Ground-state bootstrap of a double well coupled to a harmonic mode

On the whole of ℝ², with ħ = 1, H = ½(p_x² + p_y²) + V and
  V = (x² − 2)² + y² + x²y².
Bound the ground energy E₀ on both sides.

Bounds, including derived ones, are rounded outwards (lower ones down, upper ones up). Widths, growth factors and percentages come from the printed numbers, and keep two significant digits.

Expanded, V = x⁴ + x²y² − 4x² + y² + 4. The ground state is invariant under y → −y and x → −x. The partial derivatives of V are
  V_x = 4x³ + 2xy² − 8x
  V_y = 2x²y + 2y
Stationarity, ⟨[H, O]⟩ = 0, gives
  O = xp_x: ⟨p_x²⟩ = 4⟨x⁴⟩ + 2⟨x²y²⟩ − 8⟨x²⟩
  O = yp_y: ⟨p_y²⟩ = 2⟨x²y²⟩ + 2⟨y²⟩
So E₀ = ⟨ε⟩, with ε = 3x⁴ + 3x²y² − 8x² + 2y² + 4.

Every state has ⟨O†O⟩ ≥ 0, and the ground state also has ⟨O†[H, O]⟩ ≥ 0, as O cannot lower its energy. For O = ∂_x + W, with a polynomial W, these are ⟨P⟩ ≥ 0 and ⟨N⟩ ≥ 0, where
  P = xV_x + W² − W_x, N = ½V_xx − 2WV_x + 0.5|∇W|², and likewise in the other variables.

From below:
  O = ∂_x + 0.2x: P₁ = 4x⁴ + 2x²y² − 7.96x² − 0.2
  O = ∂_y + 1.4y: P₂ = 2x²y² + 3.96y² − 1.4
  ε − 0.5P₁ − 0.5P₂ = x⁴ + x²y² − 4.02x² + 0.02y² + 4.8
This equals 0.7 + 0.02y² + x²y² + vᵀGv, where the positive pivots of G's Gaussian elimination show that it is a sum of squares:
  v = (x², 1), G = [1, −2.01; −2.01, 4.1], pivots ≈ 1.0, 0.060
Hence E₀ ≥ 0.7.

From above:
  O = ∂_x + 1.3x: N₃ = −10.4x⁴ − 5.2x²y² + 26.8x² + y² − 3.155
  O = ∂_y + 1.9y: N₄ = −7.6x²y² + x² − 7.6y² + 2.805
  −ε − 0.29N₃ − 0.302N₄ = 0.016x⁴ + 0.8032x²y² − 0.074x² + 0.0052y² − 3.93216
This equals −4.05 + 0.0052y² + 0.8032x²y² + vᵀGv:
  v = (x², 1), G = [0.016, −0.037; −0.037, 0.11784], pivots ≈ 0.016, 0.032
Hence E₀ ≤ 4.05.

From below:
  O = ∂_x − 1.8x + 0.9x³: P₅ = 0.81x⁶ + 0.76x⁴ + 2x²y² − 7.46x² + 1.8
  O = ∂_x + 0.3x + 0.6x³: N₆ = −4.8x⁶ − 2.4x⁴y² + 8.82x⁴ − 1.2x²y² + 11.34x² + y² − 3.955
  O = ∂_y + 1.2y + 0.6x²y: P₇ = 0.36x⁴y² + 3.44x²y² − 0.6x² + 3.44y² − 1.2
  O = ∂_y + 2.5y: N₈ = −10x²y² + x² − 10y² + 4.125
  ε − 1.3P₅ − 0.22N₆ − 1.1P₇ − 0.26N₈ = 0.003x⁶ + 0.132x⁴y² + 0.0716x⁴ − 0.52x²y² − 0.3968x² + 0.596y² + 2.7776
This equals 2.26 + Σ vᵀGv:
  v = (x², 1), G = [0.0856, −0.2084; −0.2084, 0.5176], pivots ≈ 0.086, 0.010
  v = (x³, x), G = [0.003, −0.007; −0.007, 0.02], pivots ≈ 0.0030, 0.0037
  v = (x²y, y), G = [0.132, −0.26; −0.26, 0.596], pivots ≈ 0.13, 0.084
Hence E₀ ≥ 2.26.

Give weight 1 to x and y and weight 2 to each momentum. Both conditions, for all O up to a total weight, and stationarity, for products of two such O, form a semidefinite program in the moments. Its least and greatest ⟨H⟩ bound E₀, and its duals are checked exactly. The width between the bounds is relative to the zero-point energy, E₀ − min V ≈ 2.92.

constraints | free moments | lower | upper | width | seconds
⟨V⟩ with position moments only | 5 | 0 | none | — | 0.07
weight 2, without ⟨O†[H, O]⟩ ≥ 0 | 5 | 0.76 | none | — | 0.06
weight 2 (8 operators) | 5 | 0.76 | 3.96 | 1.1 | 0.1
weight 3 (16 operators) | 10 | 2.71 | 3.81 | 0.38 | 0.1
weight 4 (30 operators) | 16 | 2.9122 | 3.06 | 0.051 | 0.2
weight 5 (50 operators) | 25 | 2.91774 | 2.970 | 0.018 | 0.4
weight 6 (80 operators) | 35 | 2.918301 | 2.9198 | 5.1×10⁻⁴ | 1
weight 7 (120 operators) | 49 | 2.91832093 | 2.91832139 | 1.6×10⁻⁷ | 5

Trial states give E₀ ≤ 2.932 (Hartree product) and E₀ ≤ 2.91832105 (44 oscillator states a variable). The bootstrap's upper bound passes the first at weight 6.

With constraints left out at weight 6, each bound's distance from the opposite end of the best interval, [2.91832093, 2.91832105], grows by the factor in brackets:

restriction | lower | upper
momenta appear in no product | 2.55 (×18000) | 3.88 (×650)
no O above weight 2 mixes variables | 2.907 (×560) | 3.03 (×76)
⟨O†O⟩ only without momenta | 2.918296 (×1.2) | 2.945 (×18)
⟨O†[H, O]⟩ ≥ 0 only to weight 5, stationarity kept | 2.91774 (×29) | 2.970 (×35)
⟨O†O⟩ only to weight 5 | 2.918296 (×1.2) | 2.935 (×11)

The same constraints bound other means. The further columns are uncertified.

mean of | certified at weight 6 | a loose optimum at weight 2, without ⟨O†[H, O]⟩ ≥ 0 | Hartree product state
x² | [1.4786, 1.4808] | 2.015 | 1.48
y² | [0.23157, 0.23170] | 0.35 | 0.22
x²y² | [0.31608, 0.31646] | 0 within 10⁻⁴ | 0.33
x⁴ | [3.1118, 3.1177] | 4.062 | 3.11
p_x² | [1.2506, 1.2579] | 0.12 | 1.26

The loose optimum has ⟨x⁴⟩/⟨x²⟩² = 1.00, as if |x| took a single value, while the true ratio is in [1.419, 1.427]. O = x − 0.13x³ − 0.01xy² has zero mean, ⟨O[H, O]⟩ ≤ 0.159 and ⟨O²⟩ ≥ 0.7988, so E₁ − E₀ ≤ 0.200 (diagonalization gives 0.137). A Gaussian with variances 0.15 and 0.22, centred at (−1.2, 0), gives E₀ ≤ 3.049, above the best upper bound by 4.5% of the zero-point energy.